Moment hierarchy for the spin-1/2 XY model on the pendant-spin Shastry–Sutherland lattice, J = (1, 1, 1)

Spins 1/2 with Pauli matrices X, Y, Z sit on the infinite Shastry–Sutherland lattice with one extra site hanging from every site. Its 2D cell has eight sites (A1 to A4, B1 to B4), and A2(−1,0) is A2 shifted by (−1,0) cells. Each cell's 14 bonds form three symmetry classes:
class 1, J₁ = 1: A1–A2, A1–A2(−1,0), A1–A4, A1–A4(0,1), A2–A3, A2–A3(0,1), A3–A4, A3–A4(1,0) (making a connected net)
class 2, J₂ = 1: A1–A3(−1,1), A2–A4 (making dimers)
class 3, J₃ = 1: A1–B4, A2–B3, A3–B1, A4–B2 (to the pendant sites, making dimers)
H = Σ J (XᵢXⱼ + YᵢYⱼ) counts each bond once. Bound the ground-state energy per site, e.

Bounds and proved ranges are rounded outwards (lower ends down, upper ends up). Gaps and percentages come from the printed numbers.

Let t₁, t₂, t₃ be the means of ⟨XX + YY⟩ over each class. Then e = t₁ + 0.25 t₂ + 0.5 t₃. Averaged over spin rotations about z, a bond has ⟨XX⟩ = ⟨YY⟩ = t/2. Squares give a first bound. Products are symmetrized, so that anticommuting strings cancel, and a string outside H is bounded by ±1.
Call A1 site 0 and A2, A4, A2(−1,0), A4(0,1), A3(−1,1), B4 sites 1 to 6, with T₁ = X₀X₁+X₀X₂+X₀X₃+X₀X₄+Y₀Y₁+Y₀Y₂+Y₀Y₃+Y₀Y₄, T₂ = X₀X₅+Y₀Y₅ and T₃ = X₀X₆+Y₀Y₆. For V = 4.76 + 0.48 T₁ + 0.45 T₂ + T₃,
  0 ≤ V² = 22.6576 + 4.5696 T₁ + 4.284 T₂ + 9.52 T₃ + 0.2304 T₁² + 0.432 T₁T₂ + 0.96 T₁T₃ + 0.2025 T₂² + 0.9 T₂T₃ + T₃².
On average T₁ = 4t₁, T₂ = t₂, T₃ = t₃, T₁² ≤ 36 + 2t₂, T₁T₂ ≤ 4 + 2t₁, T₁T₃ ≤ 8, T₂² ≤ 4, T₂T₃ ≤ 2 and T₃² ≤ 4, so 19.1424 t₁ + 4.7448 t₂ + 9.52 t₃ ≥ −46.97.
Multiplying by 0.05224 gives e ≥ −2.45372 + R, with the remainder R = 0.000002 t₁ + 0.00214 t₂ + 0.00268 t₃ (rounded away from zero). Since t₁ ≥ −2, t₂ ≥ −2 and t₃ ≥ −2, R ≥ −0.00965. So e ≥ −2.4634.

Any state bounds e from above. These repeat a unit along the given cell vectors, perhaps with commuting or disjoint gates on top, so that interval arithmetic can evaluate them on the infinite lattice.
optimized unit | repeated by | e ≤
eight unentangled spins | (1,0) (0,1) | −1.25 + 10⁻⁶
eight spins with 14 commuting gates exp(−iθSᶻSᶻ), one a bond, in local axes | (1,0) (0,1) | −1.4070
one 16-site cluster | (1,0) (0,2) | −1.3956
one 16-site cluster joined by two 4-site gates | (1,0) (0,2) | −1.4243

The matrix ⟨P†Q⟩ over any list of operators is positive semidefinite in every state. A ground state averaged over symmetries keeps its energy, so entries can be equated under translations and 8 point operations, and many vanish or coincide by spin symmetries and time reversal. Optimizing over the remaining entries, or moments, is a semidefinite program, whose dual certificate is verified in interval arithmetic. Lists are centred on A1 and B1, with 1 included, and reach is the sum of an operator's sites' distances from the centre, in bonds. For example, with A1, A2, A3(−1,1), B4 as sites 0 to 3, the matrix's real part includes
P \ Q | X₀ | X₁ | X₂ | iZ₀Y₂ | iZ₀Y₃
X₀ | 1 | (1/2)t₁ | (1/2)t₂ | (1/2)t₂ | (1/2)t₃
X₁ | (1/2)t₁ | 1 | ⟨X₁X₂⟩ | 0 | 0
X₂ | (1/2)t₂ | ⟨X₁X₂⟩ | 1 | −⟨Z₀Z₂⟩ | 0
iZ₀Y₂ | (1/2)t₂ | 0 | −⟨Z₀Z₂⟩ | 1 | ⟨Y₂Y₃⟩
iZ₀Y₃ | (1/2)t₃ | 0 | 0 | ⟨Y₂Y₃⟩ | 1

rung | operators added (how many at each centre) | moments | e ≥ | relative gap to −1.4243 | uncertified t₁, t₂, t₃ | seconds
1 | X, Y, Z to reach 1 (21+6); H's own bond strings to reach 1 (12+2) | 20 | −1.7233 | 21% | −1.13, 0.26, −1.33 | <0.1
2 | X, Y, Z to reach 2 (69+21); H's own bond strings to reach 2 (18+2) | 104 | −1.7131 | 20% | −1.23, 0.73, −1.34 | <0.1
3 | other Pauli strings on bonds to reach 2 (63+7) | 166 | −1.5275 | 7.2% | −0.88, 0.19, −1.40 | <0.1
4 | products of spins two steps apart to reach 2 (252+45) | 1287 | −1.5026 | 5.5% | −0.85, 0.23, −1.43 | 0.9
5 | three-spin products to reach 2 (405+0) | 1287 | −1.4865 | 4.4% | −0.87, 0.40, −1.42 | 1
6 | H's own bond strings to reach 4 (74+18); other Pauli strings on bonds to reach 4 (259+63) | 3861 | −1.4717 | 3.3% | −0.92, 0.55, −1.38 | 17
Three-spin products live on connected triples.

Starting from rung 5's −1.4865, each group of operators is either dropped or extended by one shell, and the extensions' gains were used to choose rung 6:
operators | e ≥ if dropped | next reach (how many) | moments | e ≥ if extended
X, Y, Z | −1.4865 | not run | – | –
H's own bond strings | −1.4865 | 3 (56+12) | 1710 | −1.4842
other Pauli strings on bonds | −1.4882 | 3 (196+42) | 2454 | −1.4721
products of spins two steps apart | −1.5053 | 3 (468+45) | 3182 | −1.4801
three-spin products | −1.5026 | not run | – | –
Dropping products of spins two steps apart costs most, 0.0188 or 30% of that rung's gap. Of the extensions that were run, that of other Pauli strings on bonds gains most, 0.0144 or 23% of that rung's gap. Adding other Pauli strings on bonds gained 0.1856 at first, but only 0.0017 of that is lost by dropping them now.

Rung 6 raises the −2.4634 worked out above to −1.4717, with a separate certificate that isn't printed. So −1.4717 ≤ e ≤ −1.4243, which is 0.1743 to 0.2217 below the unentangled state's −1.25. Diagonalizing 16 sites with periods (1,1) (1,−1) gives an uncertified −1.4559. Minimizing and maximizing a mean under rung 5 and e ≤ −1.4243 bounds it too.
symmetry-averaged mean | rung 6, uncertified | best trial state | proved range
t₁ | −0.918 | −0.951 | −1.102 to −0.464
t₂ | 0.552 | 0.724 | −0.557 to 0.998
t₃ | −1.383 | −1.309 | −1.743 to −1.057
XX on A1–A3(−1,0) (2 steps) | 0.376 | not run | −0.044 to 0.552
XX on A1–B2 (2 steps) | 0.428 | not run | 0.175 to 0.547
XX on A1–B1(−1,0) (3 steps) | −0.408 | not run | −0.676 to 0.190
XX on A1–B1 (3 steps) | −0.408 | not run | not run
XX on A1–B2(1,0) (4 steps) | 0.427 | not run | not run

At other values of J₂, rung 5 and a state with commuting gates, its repeating unit and angles chosen afresh for each row, give these bounds, beside the rung's uncertified means:
J₂ | e ≥ | e ≤ | relative gap | t₁ | t₂ | t₃ | XX on A1–A3(−1,0)
0.25 | −1.6250 | −1.5645 | 3.9% | −1.03 | 0.86 | −1.30 | 0.45
0.5 | −1.5729 | −1.5096 | 4.2% | −1.01 | 0.80 | −1.33 | 0.44
0.75 | −1.5250 | −1.4572 | 4.7% | −0.98 | 0.72 | −1.35 | 0.42
1.25 | −1.4810 | −1.3593 | 9.0% | −0.67 | −0.14 | −1.53 | 0.20
1.5 | −1.4984 | −1.3206 | 13% | −0.57 | −0.39 | −1.56 | 0.14
2 | −1.5710 | −1.3755 | 14% | −0.41 | −0.77 | −1.55 | 0.08